Ground state of 21 particles with the Riesz repulsion 1/r² on an oblate spheroid

21 identical classical particles lie on the spheroid ρ² + (z/0.25)² = 1 (ρ is the distance from the z axis). Each of the 210 pairs adds v = 1/r², with r the straight-line distance. Enclose the lowest energy E₀ over all configurations.

Bounds are rounded outwards (lower ones down, upper ones up) after allowing for numerical error, which can move even a round value. Gaps come from the printed bounds.

The tangent in r² at r = 1.45 gives v ≥ 0.95124 − 0.22622r² (rounded outwards). All points lie in a ball of squared radius 1, so Σ_pairs r² ≤ 441, and E₀ ≥ 99. A regular 21-gon at ρ = 1 has the distances 0.298, 0.59, 0.868, 1.127, 1.36, 1.564, 1.732, 1.862, 1.95, 1.994. Unrounded, they give v = 11.2544, 2.87751, 1.32799, 0.787825, 0.540383, 0.408991, 0.333333, 0.288508, 0.263024, 0.251404, so E₀ ≤ 386.

The best of 600 numerical descents (point group C1), with its particles grouped by place on the meridian, and with distances and energies from the unrounded positions:
particles | ρ | z | azimuths φ (°) | nearest r | Σv within
4 | 0.486 | 0.218 | 51 141 231 321 | 0.56 to 0.57 | 10.570
13 | 1 | −0.01 to 0.01 | 0 28 55 83 111 138 166 194 222 249 277 305 332 | 0.478 | 91.011
4 | 0.486 | −0.218 | 6 96 186 276 | 0.56 to 0.57 | 10.570
Pairs between rows add 61.984 (1 with 2), 32.298 (1 with 3), 61.984 (2 with 3). The total, verified and rounded up, gives E₀ ≤ 268.42.

Let K(x, x′) = Σ_m K_m(s, s′) cos m(φ − φ′), s being the place on the meridian. If each K_m is a positive semidefinite form in a few functions of s, then Σ_ij K, with i = j included, is a sum of squares. Subtracting it and sharing the one-body terms among the pairs gives E₀ ≥ 210 min [v − 2K(x, x′) + W(x) + W(x′)] with W = −K(x, x)/20. With functions adapted to the trial configuration above, a semidefinite program picks K at sampled positions, and the minimum is then bounded rigorously on small cells that cover all positions. Its dual, the relaxed optimum, is a pair distribution that no configuration need have. The table gives its (uncertified) particle count and mean z in zones cut midway between the rows above. Gaps are relative to 21a|v′(a)| = 184, with a = 0.478 the median nearest distance.
functions for m = 0, 1, … | relaxed optimum | lower bound | gap | seconds
4 1 1 1 1 | 1.3 at 0.24, 18.42 at ≈0, 1.28 at −0.24 | 203.3 | 35% | 5.0
4 3 3 1 1 1 1 | 2.4 at 0.23, 16.25 at ≈0, 2.35 at −0.23 | 242.2 | 14% | 7.7
7 5 5 3 3 1 1 1 1 1 | 3.31 at 0.22, 14.37 at ≈0, 3.32 at −0.22 | 262.82 | 3.0% | 10
10 8 7 6 5 5 3 3 2 1 1 1 1 1 | 3.68 at 0.22, 13.65 at ≈0, 3.67 at −0.22 | 267.59 | 0.45% | 19
13 11 10 9 9 7 7 6 5 4 3 3 3 2 1 1 1 1 | 3.69 at 0.22, 13.63 at ≈0, 3.68 at −0.22 | 267.76 | 0.36% | 43

A harmonic costs nothing on a thin ring where its own sum vanishes. On the trial's largest row, the unrounded angles give Σ_ij cos m(φ − φ′) = 0, 2×10⁻⁹, 9×10⁻⁷, 0, 0.0006, 0, 0, 0.002, 0, 9×10⁻⁶, 6×10⁻⁸, 0, 168.99, 0 for m = 1 to 14. Of the best kernel's gap of 0.66 (with shares from unrounded values), 37% is the trial's Σ_ij K, led by m = 0 (35%). Passing from sampled positions to whole cells loses 24%, and the rest is pairs above the minimum.

The number n of particles with |z| < 0.25 cos(9π/32) ≈ 0.159 is 13 in the trial and 13.63 in the best kernel's relaxed optimum. Once n is fixed, pairs with two, one or no particles there can have separate minima. For n = 13 a new kernel gives 78 × 1.19867 + 104 × 1.30513 + 28 × 1.39265 ≥ 268.22. One more kernel is made for n = 0 to 12 together and one for n = 14 to 21 together (107 s in all), and each n takes the best bound from any kernel, the earlier ones included:
n | E, at least
0 to 10 | 279.28
11 | 275.47
12 | 271.56
13 | 268.22
14 | 267.95
15 | 268.98
16 to 21 | 270.00
Bounds above 268.42 rule out all but n = 13 and 14 for a ground state. In all, 267.95 ≤ E₀ ≤ 268.42, a gap of 0.26% against the tangent's 92%.